Two-photon Rabi model: seventh level of a sector

A doublet (σz = ±1, σ₊ = σ₋† = |↑⟩⟨↓|) couples to an untruncated oscillator a. In units of a's quantum,
H = a†a + 1.5σz + 0.2(a² + a†²)(σ₊ + σ₋).
Enclose the seventh-lowest eigenvalue E among the states that H connects to |0,↓⟩ (no quanta).

Bounds are rounded outwards (lower ones down, upper ones up). Gaps come from the printed numbers.

a²σ₊ annihilates |0,↓⟩, and a†²σ₊ and a†²σ₋ alternately generate |0,↓⟩, |2,↑⟩, |4,↓⟩, |6,↑⟩, |8,↓⟩, …. In this chain d(n) = ⟨n|H|n⟩ and β(n) = ⟨n−1|H|n⟩², counting sites from 0.
|4j,↓⟩: d(2j) = 4j − 1.5, β(2j) = 0.04(4j)(4j−1).
|4j+2,↑⟩: d(2j+1) = (4j+2) + 1.5 = 4j + 3.5, β(2j+1) = 0.04(4j+2)(4j+1).
Thus d = −1.5, 3.5, 2.5, 7.5, 6.5, 11.5, 10.5, 15.5, … and β = 0, 0.08, 0.48, 1.2, 2.24, 3.6, 5.28, 7.28, ….

For any weight q > 0, a link can lower the energy by at most qψ(n)² + (β/q)ψ(n−1)², by a completed square. So H ≥ diag R, with R(n) = d(n) − q(n) − β(n+1)/q(n+1) and q(0) = 0. For the tail, q(2j) = 0.2(4j) and q(2j+1) = 0.25(4j+2) give
R(2j) = 4j − 1.5 − 0.2(4j) − 0.16(4j+1) = 2.56j − 1.66,
R(2j+1) = 4j + 3.5 − 0.25(4j+2) − 0.2(4j+3) = 2.2j + 2.4.
Beyond site 15, R(n) ≥ R(16) = 18.82 ≥ x = 10.938, so there the pivots of H − x, eliminated inwards by p(n) = d(n) − x − β(n+1)/p(n+1), are at least q(n). From q(16) = 6.4, rounding down:
p(15): 20.562 − 39.68/6.4 → 14.362
p(14): 15.562 − 34.8/14.362 → 13.138
p(13): 16.562 − 30.24/13.138 → 14.26
p(12): 11.562 − 26/14.26 → 9.738
p(11): 12.562 − 22.08/9.738 → 10.294
p(10): 7.562 − 18.48/10.294 → 5.766
p(9): 8.562 − 15.2/5.766 → 5.925
p(8): 3.562 − 12.24/5.925 → 1.496
p(7): 4.562 − 9.6/1.496 → −1.856
p(6): −0.438 + 7.28/1.856 → 3.484
p(5): 0.562 − 5.28/3.484 → −0.954
p(4): −4.438 + 3.6/0.954 → −0.665
p(3): −3.438 + 2.24/0.665 → −0.07
p(2): −8.438 + 1.2/0.07 → 8.704
p(1): −7.438 − 0.48/8.704 → −7.494
p(0): −12.438 + 0.08/7.494 → −12.428
With six negative pivots, Sylvester's law of inertia allows at most six levels below x, so E ≥ 10.938.

Cutting the chain after site 15 can only raise each level (Ritz). At x = 10.94, rounding up:
p(15): 20.56 → 20.56
p(14): 15.56 − 34.8/20.56 → 13.868
p(13): 16.56 − 30.24/13.868 → 14.38
p(12): 11.56 − 26/14.38 → 9.752
p(11): 12.56 − 22.08/9.752 → 10.296
p(10): 7.56 − 18.48/10.296 → 5.766
p(9): 8.56 − 15.2/5.766 → 5.924
p(8): 3.56 − 12.24/5.924 → 1.494
p(7): 4.56 − 9.6/1.494 → −1.865
p(6): −0.44 + 7.28/1.865 → 3.464
p(5): 0.56 − 5.28/3.464 → −0.964
p(4): −4.44 + 3.6/0.964 → −0.705
p(3): −3.44 + 2.24/0.705 → −0.262
p(2): −8.44 + 1.2/0.262 → −3.859
p(1): −7.44 + 0.48/3.859 → −7.315
p(0): −12.44 + 0.08/7.315 → −12.429
Seven are negative, so E < 10.94.

Likewise, with more digits and enough sites to converge, for levels 1 to 8:
level | uncoupled | lower | upper
1 | −1.5 | −1.5164 | −1.5163
2 | 2.5 | 1.9542 | 1.9543
3 | 3.5 | 3.7912 | 3.7913
4 | 6.5 | 5.0655 | 5.0656
5 | 7.5 | 7.8015 | 7.8016
6 | 10.5 | 8.7467 | 8.7468
7 | 11.5 | 10.9389 | 10.9390
8 | 14.5 | 13.1458 | 13.1459
Levels 5 and 6 stay at least 0.945 apart.

Levels 6 to 8 have the mean spacing D ≈ 2.20. Each row is a separate certificate, whose pivots keep more digits than the worked ones.
last site kept | lower (pivots) | upper (chain cut there) | gap/D | time
6 | 8.58 (tail) | 13.69 | 2.3 | 4 ms
8 | 10.54 | 11.99 | 0.66 | 4 ms
10 | 10.77 | 11.04 | 0.12 | 4 ms
12 | 10.929 | 10.944 | 0.0068 | 4 ms
15 | 10.938899 | 10.938945 | 2.1e-5 | 4 ms
18 | 10.938932315 | 10.938932369 | 2.5e-8 | 4 ms
(tail): set by the least R further out.

The uncertified eigenvector's largest weights are 45% on |16,↓⟩, 16% on |18,↑⟩ and 11% on |10,↑⟩, with ⟨a†a⟩ ≈ 15.3 and ⟨σz⟩ ≈ −0.210.